Temple and Lehmann bounds for an ion with a frozen exponential core in the d wave

In the continuum in three dimensions, H = −½∇² + V(r) in atomic units, with V(r) = −3/r − 2(1/r + 3)e^(−6r). Bound the lowest level E with ℓ = 2, using N-term polynomials in r times r³ e^(−r) or in r² times r³ e^(−0.125r²) as reduced radial functions. Errors are relative to the binding energy.

Bounds are rounded outwards (lower ones down, upper ones up), and Temple's parameter ρ is rounded down. Errors and the gap come from the printed numbers.

Temple's bound, E ≥ ⟨H⟩ − σ²/(ρ − ⟨H⟩) with σ² = ⟨H²⟩ − ⟨H⟩², follows from (H − E)(H − ρ) ≥ 0. It needs a ρ above ⟨H⟩ and no higher than the rest of this sector's spectrum. Interval arithmetic shows V + 3/r² ≥ −0.2546 + 0.03672318/sinh²(0.23r) − 0.813996105 sech²(0.23r). That Pöschl–Teller potential, a constant plus ½[α²s(s − 1)/sinh²(αr) − α²b(b + 1) sech²(αr)] with α = 0.23, s = 1.78 and b = 5.07, adds ½[−α²(b − s − 2n)²] to that constant for n nodes. It therefore has its second level at −0.2546 + ½[−(0.23·1.29)²] ≈ −0.2986, so take ρ = −0.3. For reference, node counting gives −0.50054576 < E < −0.50054575. The tables give the N-term Ritz upper bound, that state's variance and Temple bound, and Lehmann's lower bound. Brackets give errors from the middle of the node count's interval.

For u = r³ e^(−r), Hu/u = −0.5 − 2e^(−6r)/r − 6e^(−6r). ⟨e^(−6r)/r⟩ = 1/12288 ≈ 0.00008138021 and ⟨e^(−6r)⟩ = 1/16384 ≈ 0.00006103516, so ⟨H⟩ ≈ −0.5005289714. The square is 0.25 + 2e^(−6r)/r + 6e^(−6r) + 4e^(−12r)/r² + 24e^(−12r)/r + 36e^(−12r), so ⟨H²⟩ ≈ 0.2500000000 + 0.0001627604 + 0.0003662109 + 0.0000317328 + 0.0000679989 + 0.0000437136 ≈ 0.2506724166 and σ² ≈ 0.000143165. Temple subtracts 0.000143165/0.200529 ≈ 0.0007139.
With u normalized and ru added, the matrices of 1, H and H² are S ≈ [[1, 3.5], [3.5, 14]], H ≈ [[−0.500529, −1.75044], [−1.75044, −6.50043]] and G ≈ [[0.250672, 0.877222], [0.877222, 3.20275]]. From the unrounded entries, Ritz's equation is λ² + 0.71699161λ + 0.10834469 ≈ 0. Lehmann's bound, the best Temple bound in the span, is the root below ρ of det(G − ρH − λ(H − ρS)), here λ² + 0.36924906λ − 0.066127050 ≈ 0.
N | Ritz | its σ² | its Temple bound | Lehmann
1 | −0.500528 (0.0035%) | 0.000143 | −0.50125 (0.14%) | −0.50125 (0.14%)
2 | −0.500532 (0.0027%) | 0.000137 | −0.50122 (0.13%) | −0.50119 (0.13%)
3 | −0.500535 (0.0021%) | 0.000128 | −0.50118 (0.13%) | −0.50107 (0.10%)
4 | −0.5005376 (0.0016%) | 0.000113 | −0.50111 (0.11%) | −0.50102 (0.095%)
6 | −0.5005412 (0.00091%) | 0.0000783 | −0.50094 (0.079%) | −0.50084 (0.059%)
8 | −0.5005435 (0.00045%) | 0.0000463 | −0.50078 (0.047%) | −0.50070 (0.031%)
At N = 8 (70 ms), the Ritz state's innermost 1% of probability carries 96% of σ², and its outermost 1% carries under 1%. The node count's ρ = −0.282 would take Lehmann's bound to −0.50067 (0.025%).

For u = r³ e^(−0.125r²), Hu/u = −3/r + 0.875 − 0.03125r² − 2e^(−6r)/r − 6e^(−6r). ⟨1/r⟩ = 8/(15√π) ≈ 0.300901, ⟨r²⟩ = 14, ⟨e^(−6r)/r⟩ ≈ 9.27004×10⁻⁶ and ⟨e^(−6r)⟩ ≈ 8.51724×10⁻⁶, so ⟨H⟩ ≈ −0.465273. The square is 9/r² − 5.25/r + 0.765625 + 0.1875r − 0.0546875r² + 0.0009765625r⁴ + 12e^(−6r)/r² + 32.5e^(−6r)/r − 10.5e^(−6r) + 0.125r e^(−6r) + 0.375r²e^(−6r) + 4e^(−12r)/r² + 24e^(−12r)/r + 36e^(−12r), so ⟨H²⟩ ≈ 0.9000000 − 1.5797308 + 0.7656250 + 0.6770275 − 0.7656250 + 0.2460938 + 0.0001437 + 0.0003013 − 0.0000894 + 0.0000011 + 0.0000041 + 0.0000017 + 0.0000042 + 0.0000031 ≈ 0.243760 and σ² ≈ 0.027281. Temple subtracts 0.027281/0.16527 ≈ 0.1651.
Adding r²u gives S ≈ [[1, 14], [14, 252]], H ≈ [[−0.465273, −6.45752], [−6.45752, −98.0692]] and G ≈ [[0.24376, 3.25568], [3.25568, 48.1926]]. From the unrounded entries, Ritz's equation is λ² + 0.616203λ + 0.0701668 ≈ 0. Lehmann's is λ² + 0.368394λ − 0.157205 ≈ 0.
N | Ritz | its σ² | its Temple bound | Lehmann
1 | −0.465 (7.1%) | 0.0273 | −0.631 (26%) | −0.631 (26%)
2 | −0.465 (7.1%) | 0.0280 | −0.635 (27%) | −0.622 (24%)
3 | −0.4884 (2.4%) | 0.0186 | −0.588 (17%) | −0.552 (10%)
4 | −0.4897 (2.2%) | 0.0185 | −0.588 (17%) | −0.551 (10%)
6 | −0.4956 (0.99%) | 0.0137 | −0.566 (13%) | −0.532 (6.3%)
8 | −0.4978 (0.55%) | 0.0106 | −0.552 (10%) | −0.523 (4.5%)
At N = 8 (1.5 s), the Ritz state's innermost 1% of probability carries 68% of σ², and its outermost 1% carries 3%.

With ρ = −0.3, the tables give at best −0.50070 ≤ E ≤ −0.5005435, a gap of 0.031%.